Local-energy lower bounds in the S sector of (p̄, μ⁻, p)

Particle 1 is an antiproton of mass 8.88, 2 is a muon of mass 1, and 3 is a proton of mass 8.88, idealized as nonrelativistic point charges in continuous space. With ħ, e and the muon's mass set to 1,
H = p₁²/17.76 + p₂²/2 + p₃²/17.76 − 1/r₁ − 1/r₂ + 1/r₁₂,
where r₁ and r₂ are measured from particle 3 and p₃ = −p₁ − p₂.
The S sector has L = 0 and even parity. Its continuum starts at E∞ = −2.22, the 1s energy of (p̄, p), whose reduced mass is 4.44. Bound the bottom E₁ of its spectrum from below without knowing any higher level, with gaps relative to |E∞|.

Bounds are rounded outwards (lower ones down, upper ones up). Gaps come from the printed numbers, as does the final percentage, which is rounded up.

Barta's inequality. Take φ = exp(−S), which needn't be normalizable. Writing ψ = φf gives ⟨H⟩ = ∫ |φ|² Σᵢ|∇ᵢf|²/(2mᵢ) + ⟨Hφ/φ⟩, so E₁ is at least the infimum of the local energy Hφ/φ = V + Σᵢ(ΔᵢS − |∇ᵢS|²)/(2mᵢ). The poles of the potential V cancel if S's slope in each distance is exactly that pair's reduced mass times its attraction, here 4.44 × 1, (222/247) × 1 and −(222/247) × 1. That gives S₀ ≈ 4.44r₁ + 0.898785r₂ − 0.898785r₁₂ and, with θᵢ the angle at particle i,
Hφ/φ ≈ −3.119 + 0.449 cos θ₁ + 0.808 cos θ₂ − 0.449 cos θ₃.
This is least on a straight line, since a stationary triangle would need all three cosines' coefficients to share a strict sign. With particle 1, 2 or 3 in the middle it is −3.209, −3.927 or −1.413, so E₁ ≥ −3.93. Dropping the repulsion and p₃² gives −4.94, which is worse. From above, 111 Hylleraas terms reach only −2.2199691, so the bound is E₁ ≤ E∞ ≤ −2.2200000.

Cubic corrections. Take S = S₀ + P/(ℓ² + r₁² + r₂²) with ℓ = 0.8, where the cubic P leaves those slopes unchanged wherever two particles meet. Hφ/φ is concave in P, so the best P solves a convex problem. Its terms were dropped one at a time, always the one least missed on a sample of triangles. The table admits them in the reverse order, and gives the best bound so far:
term added | E₁ ≥ | gap/|E∞|
r₁₂² | −3.93 | 0.77
r₂(r₁² − r₁₂²) | −3.93 | 0.77
r₁³ | −3.65 | 0.64
r₂³ | −3.016 | 0.36
r₁(r₂² − r₁₂²) | −2.914 | 0.31
[r₁r₂(r₁ + r₂ − r₁₂) + r₁₂(r₁² + r₂²)/2] | −2.894 | 0.30
r₁₂³ | −2.567 | 0.16
r₁₂(r₁² − r₂²) | −2.43 | 0.095
r₁² | −2.405 | 0.083
r₂² | −2.399 | 0.081
With all the terms, ℓ = 0.4 gives −2.442, ℓ = 2 gives −2.437 and ℓ = 4 gives −2.608.

Certificates. Clearing denominators turns Hφ/φ − E into a polynomial of degree 11, and its Bernstein coefficients are checked to be nonnegative on boxes of size and shape that cover all triangles, however large. With P's coefficients rounded, which can cost a little,
P = 0.38r₁₂² − r₁³ − 0.52r₂³ − 0.52r₂(r₁² − r₁₂²) proves E₁ ≥ −3.041;
P = 0.367r₁₂² − 1.57r₁³ − 1.02r₂³ − 0.871r₁₂³ − 1.32r₁(r₂² − r₁₂²) − 1.39r₂(r₁² − r₁₂²) + 1.4[r₁r₂(r₁ + r₂ − r₁₂) + r₁₂(r₁² + r₂²)/2] proves E₁ ≥ −2.575;
P = 0.327r₁₂² − 1.34r₁³ − 1.13r₂³ − 0.785r₁₂³ − 1.28r₁(r₂² − r₁₂²) − 1.19r₂(r₁² − r₁₂²) − 0.433r₁₂(r₁² − r₂²) + 1.37[r₁r₂(r₁ + r₂ − r₁₂) + r₁₂(r₁² + r₂²)/2] proves E₁ ≥ −2.434. On a few triangles, the local energy of S₀ compares as follows with that for the last P, whose three parts use the unrounded slopes:
r₁, r₂, r₁₂ | Hφ/φ for S₀ | S's three slopes | V | terms linear in S | quadratic term | Hφ/φ
0.3, 0.6, 0.9 | −1.41 | 4.35, 0.990, −0.132 | −3.889 | 4.581 | −2.007 | −1.315
0.3, 1.5, 1.2 | −3.21 | 4.24, −0.131, 0.618 | −3.167 | 3.553 | −1.808 | −1.422
0.6, 0.3, 0.3 | −3.93 | 3.46, 0.867, −0.345 | −1.67 | 3.21 | −2.33 | −0.79
0.6, 0.9, 1.2 | −1.99 | 3.80, 0.625, 0.241 | −1.94444 | 1.71735 | −2.01346 | −2.24055
0.6, 3, 3 | −2.33 | 4.29, −0.100, 0.549 | −1.6667 | 1.6444 | −2.2098 | −2.2321
0.9, 1.2, 1.5 | −2.20 | 3.49, 0.502, 0.401 | −1.278 | 1.023 | −1.860 | −2.115
1.2, 1.5, 0.3 | −3.21 | 3.87, 0.226, −0.347 | 1.833 | 0.212 | −1.957 | 0.088
1.5, 0.6, 1.2 | −3.25 | 2.84, 1.18, 0.163 | −1.500 | 2.594 | −1.928 | −0.834

What holds the cubic bound down at ℓ = 0.8. The dual optimum (uncertified) is a distribution over the triangles where Hφ/φ is least. Each row merges nearby triangles and shows the heaviest:
weight | r₁, r₂, r₁₂
56% | 0.50, 1.53, 1.80
20% | ≈ 0, 1.32, 1.32 (flat)
16% | infinitely large, as 1.00 : 1.00 : ≈ 0 (flat)
4% | 0.254, 0.254, ≈ 0 (flat)
3% | infinitely large, as 1.00 : ≈ 0 : 1.00 (flat)
1% | all others

Higher degrees. Take S = S₀ + P/(ℓ² + r₁² + r₂²)ⁿ, with P of degree 2n + 1 and ℓ from a coarse scan:
n | coefficients | ℓ | E₁ ≥ | gap/|E∞| | seconds
1 | 10 | 0.8 | −2.399 | 0.081 | 1
2 | 40 | 1 | −2.2200223 | 1.0e-5 | 10
At n = 2 the search stopped at its tolerance, 1e-5 of the energy.
So −2.2200223 ≤ E₁ ≤ −2.2200000. That doesn't decide whether the μ⁻ binds, but any binding is under 0.0011% of |E∞|.